Saturation field of competing exchange on the bilayer breathing kagome lattice, J = (−1, 0.5, 1)

Spins 1/2 sit on the infinite bilayer breathing kagome lattice. Its 2D cell has six sites (A1 to A6), and A2(1,−1) is A2 shifted by (1,−1) cells. Each cell's 15 bonds form three symmetry classes:
class 1, J₁ = −1: A1–A2, A1–A3, A2–A3, A4–A5, A4–A6, A5–A6 (in a layer, making triangles)
class 2, J₂ = 0.5: A1–A2(1,−1), A1–A3(0,−1), A2–A3(−1,0), A4–A5(0,−1), A4–A6(1,−1), A5–A6(1,0) (in a layer, making triangles)
class 3, J₃ = 1: A1–A4, A2–A6, A3–A5 (rungs, making dimers)
H = Σ J Sᵢ·Sⱼ − h Σ Sᶻᵢ counts each bond once, with ħ = 1. Bound h*, the least h at which the fully polarized state is a ground state.

Bounds are rounded outwards (lower ones down, upper ones up), and a tiny safety margin can shift even round values. Gaps come from the printed bounds.

Let p₁, p₂, p₃ average the singlet projector Π = 1/4 − S·S by class, and n average ν = 1/2 − Sᶻ. A cell's energy exceeds the polarized state's by 6p₁ − 3p₂ − 3p₃ + 6hn. Since 0 ≤ Πᵢⱼ ≤ νᵢ + νⱼ, and the antiferromagnetic couplings sum to 2 at A1, h* ≤ 2.

Give a magnon, or one flipped spin, the amplitudes u = −5, −4, −4, 5, 4, 4 on A1, A2, A3, A4, A5, A6, changing sign with each step along the second axis. A bond's Π is then (Δu)²/2, and by class Σ(Δu)² is 4 × 1² = 4, 4 × 9² = 324 and 2 × 8² + 10² = 228. So h* ≥ (−4 + 0.5 × 324 + 228)/(2 × 114) = 193/114 > 1.692.

This optimized state lies below the polarized one for h under its entry, by interval arithmetic.
state | h* ≥
one magnon, with Bloch phases (120°, −120°) per cell | 1.750
A search for compact bound states of two, three or four magnons found none that beats one magnon.

Spread the coefficients of 6p₁ − 3p₂ − 3p₃ + 6hn over a cluster to make an operator W, perhaps with added terms whose weights cancel over equivalent places. If W ≥ 0, then summing its symmetry copies shows that no state lies below the polarized one, so h* ≤ h. Here is one of 12 clusters tried with tuned weights, the best trade-off of bound and simplicity in its size range:
I, a class-1 bond with six of its seven neighbours: A1, A2, A3(−1,0), A3(0,−1), A1(−1,1), A2(1,−1), A4, A6
The table has the best h at which a search by Newton's method certified each, to 0.001, with the number of free weights in brackets.
cluster | sites | equal weights | tuned weights | added pair terms | added three-site terms | gap relative to 1.750 | seconds
I | 8 | 2.458 | 1.751 (6) | 1.751 (14) | 1.751 (25) | 0.057% | 0.8

At h = 1.76, number the sites of I from 1 to 8 and share out these weights evenly:
Π, class 1, total 6: 3 over 1–2; 3 over 7–8
Π, class 2, total −3: −1 over 1–4, 2–3; −1 over 1–6, 2–5; −1 over 3–5, 4–6
Π, class 3, total −3: −3 over 1–7, 2–8
ν, total 10.56: 4.52 over 1, 2; 1.51 over 3, 4; 1.51 over 5, 6; 3.02 over 7, 8
With 1 to 6 flipped spins, W's lowest levels are 0.0050, 0.010, 0.31, 1.0, 2.0, 3.1, and no other sector of flipped spins goes below the least of them. Interval Cholesky factorization proves W ≥ 0.0049 outside the polarized state, where it vanishes, so h* ≤ 1.76. The table's 1.751 comes from a separate certificate at that h, with the weights tuned to seven decimals.

The best upper bound is the table's entry for I with tuned weights, whose certificate isn't printed. So 1.750 ≤ h* ≤ 1.751. The two sides are only 0.001 apart.